Bounding H² instead of H: a compass model in a field on an open chain of three sites

Each site has a spin ½ with Pauli matrices X, Y, Z, and a string is a product of these. Enclose the lowest eigenvalue E₀ of
  (a) H = −2X₁X₂ − 2Z₂Z₃ − Y₁ − Y₂ − Y₃
  (b) H = −3Z₁Z₂ − 3X₂X₃ − Y₁ − Y₂ − Y₃
  (c) H = Z₁Z₂ + X₂X₃ − Y₁ − 2Y₂ − Y₃

Bounds, including intermediate ones, are rounded outwards (lower ones down, upper ones up). Percentages come from the rounded numbers as printed.

(a) A sum Σ aP of mutually anticommuting strings squares to Σ a², so it is at least −√(Σ a²). Splitting the terms into such groups,
  −2X₁X₂ − Y₂ − 2Z₂Z₃ ≥ −√(4 + 1 + 4) = −3
  −Y₁ − Y₃ ≥ −2 (term by term)
and E₀ ≥ −5.

In H², only commuting pairs leave cross terms:
  2(−2X₁X₂)(−Y₃) = 4X₁X₂Y₃
  2(−2Z₂Z₃)(−Y₁) = 4Y₁Z₂Z₃
  2(−Y₁)(−Y₂) = 2Y₁Y₂
  2(−Y₁)(−Y₃) = 2Y₁Y₃
  2(−Y₂)(−Y₃) = 2Y₂Y₃
So H² = 11 + 4X₁X₂Y₃ + 4Y₁Z₂Z₃ + 2Y₁Y₂ + 2Y₁Y₃ + 2Y₂Y₃.

Grouping again,
  4Y₁Z₂Z₃ + 2Y₁Y₃ + 4X₁X₂Y₃ ≤ √(16 + 4 + 16) = 6
  2Y₁Y₂ + 2Y₂Y₃ ≤ 4 (term by term)
Thus H² ≤ 21 and E₀ ≥ −√21 ≥ −4.5826.

Squaring once more helps. B = H² − 11 has B² = 44 − 16Z₁Z₂Y₃ − 16Y₁X₂X₃ + 8Y₂Y₃ + 8Y₁Y₃ + 8Y₁Y₂, where
  −16Y₁X₂X₃ + 8Y₁Y₃ − 16Z₁Z₂Y₃ ≤ √(256 + 64 + 256) = 24
  8Y₁Y₂ + 8Y₂Y₃ ≤ 16 (term by term)
so B ≤ 2√21 and E₀ ≥ −4.4906.

For an upper bound, take the state (unnormalized, with Z = 1 on ↑):
  −4i|↑↑↑⟩ + |↑↑↓⟩ + 4|↑↓↑⟩ + 7i|↑↓↓⟩ + 7|↓↑↑⟩ + 4i|↓↑↓⟩ + i|↓↓↑⟩ − 4|↓↓↓⟩ on sites 1, 2 and 3, with ⟨Y₁⟩ = ⟨Y₃⟩ = 32/41, ⟨Y₂⟩ = 23/41, ⟨X₁X₂⟩ = ⟨Z₂Z₃⟩ = 24/41
This gives ⟨H⟩ = −2·(24/41) − 2·(24/41) − 32/41 − 23/41 − 32/41 = −183/41 ≤ −4.4634.

Hence −4.4906 ≤ E₀ ≤ −4.4634, a gap of 0.61% of the trial energy's depth below the spectrum's mean (at 0). Numerically (uncertified) E₀ ≈ −4.4641, so the lower bound has 97% of the slack.

(b) Grouping the terms,
  −3Z₁Z₂ − Y₂ − 3X₂X₃ ≥ −√(9 + 1 + 9) = −√19
  −Y₁ − Y₃ ≥ −2 (term by term)
and E₀ ≥ −2 − √19 ≥ −6.3589.

The cross terms are
  2(−3Z₁Z₂)(−Y₃) = 6Z₁Z₂Y₃
  2(−3X₂X₃)(−Y₁) = 6Y₁X₂X₃
  2(−Y₁)(−Y₂) = 2Y₁Y₂
  2(−Y₁)(−Y₃) = 2Y₁Y₃
  2(−Y₂)(−Y₃) = 2Y₂Y₃
So H² = 21 + 6Z₁Z₂Y₃ + 6Y₁X₂X₃ + 2Y₁Y₂ + 2Y₁Y₃ + 2Y₂Y₃.

Grouping again,
  6Y₁X₂X₃ + 2Y₁Y₃ + 6Z₁Z₂Y₃ ≤ √(36 + 4 + 36) = 2√19
  2Y₁Y₂ + 2Y₂Y₃ ≤ 4 (term by term)
Thus H² ≤ 25 + 2√19 and E₀ ≥ −5.8068.

Squaring once more helps. B = H² − 21 has B² = 84 − 24X₁X₂Y₃ − 24Y₁Z₂Z₃ + 8Y₂Y₃ + 8Y₁Y₃ + 8Y₁Y₂, where
  −24Y₁Z₂Z₃ + 8Y₁Y₃ − 24X₁X₂Y₃ ≤ √(576 + 64 + 576) = 8√19
  8Y₁Y₂ + 8Y₂Y₃ ≤ 16 (term by term)
so B ≤ 11.6135 and E₀ ≥ −5.7109.

For an upper bound, take the state:
  −i|↑↑↑⟩ + 2|↑↑↓⟩ + |↑↓↑⟩ + i|↓↑↓⟩ + 2i|↓↓↑⟩ − |↓↓↓⟩ on sites 1, 2 and 3, with ⟨Y₁⟩ = ⟨Y₃⟩ = ⟨Z₁Z₂⟩ = ⟨X₂X₃⟩ = 2/3, ⟨Y₂⟩ = 1/3
This gives ⟨H⟩ = −3·(2/3) − 3·(2/3) − 2/3 − 1/3 − 2/3 = −17/3 ≤ −5.6666.

Hence −5.7109 ≤ E₀ ≤ −5.6666, a gap of 0.78% of the trial energy's depth below the spectrum's mean (at 0). Numerically E₀ ≈ −5.6904, so the upper bound has 54% of the slack.

(c) Grouping the terms,
  Z₁Z₂ − 2Y₂ + X₂X₃ ≥ −√(1 + 4 + 1) = −√6
  −Y₁ − Y₃ ≥ −2 (term by term)
and E₀ ≥ −2 − √6 ≥ −4.4495.

The cross terms are
  2(Z₁Z₂)(−Y₃) = −2Z₁Z₂Y₃
  2(X₂X₃)(−Y₁) = −2Y₁X₂X₃
  2(−Y₁)(−2Y₂) = 4Y₁Y₂
  2(−Y₁)(−Y₃) = 2Y₁Y₃
  2(−2Y₂)(−Y₃) = 4Y₂Y₃
So H² = 8 − 2Z₁Z₂Y₃ − 2Y₁X₂X₃ + 4Y₁Y₂ + 2Y₁Y₃ + 4Y₂Y₃.

Grouping again,
  4Y₁Y₂ − 2Y₁X₂X₃ ≤ √(16 + 4) = 2√5
  −2Z₁Z₂Y₃ + 4Y₂Y₃ ≤ √(4 + 16) = 2√5
  2Y₁Y₃ ≤ 2
Thus H² ≤ 10 + 4√5 and E₀ ≥ −4.3526.

Squaring once more helps. B = H² − 8 has B² = 44 + 16X₁X₂Y₃ + 16Y₁Z₂Z₃ + 16Y₂Y₃ + 32Y₁Y₃ + 16Y₁Y₂, where
  16Y₁Z₂Z₃ + 32Y₁Y₃ + 16X₁X₂Y₃ ≤ √(256 + 1024 + 256) = 16√6
  16Y₁Y₂ + 16Y₂Y₃ ≤ 32 (term by term)
so B ≤ 10.7328 and E₀ ≥ −4.3282.

For an upper bound, take the state:
  3|↑↑↑⟩ + 2i|↑↑↓⟩ + 3i|↑↓↑⟩ − 4|↑↓↓⟩ + 4i|↓↑↑⟩ − 3|↓↑↓⟩ − 2|↓↓↑⟩ − 3i|↓↓↓⟩ on sites 1, 2 and 3, with ⟨Y₁⟩ = ⟨Y₃⟩ = 18/19, ⟨Y₂⟩ = 17/19, ⟨Z₁Z₂⟩ = ⟨X₂X₃⟩ = −6/19
This gives ⟨H⟩ = −6/19 − 6/19 − 18/19 − 2·(17/19) − 18/19 = −82/19 ≤ −4.3157.

Hence −4.3282 ≤ E₀ ≤ −4.3157, a gap of 0.29% of the trial energy's depth below the spectrum's mean (at 0). Numerically E₀ ≈ −4.3166, so the lower bound has 93% of the slack.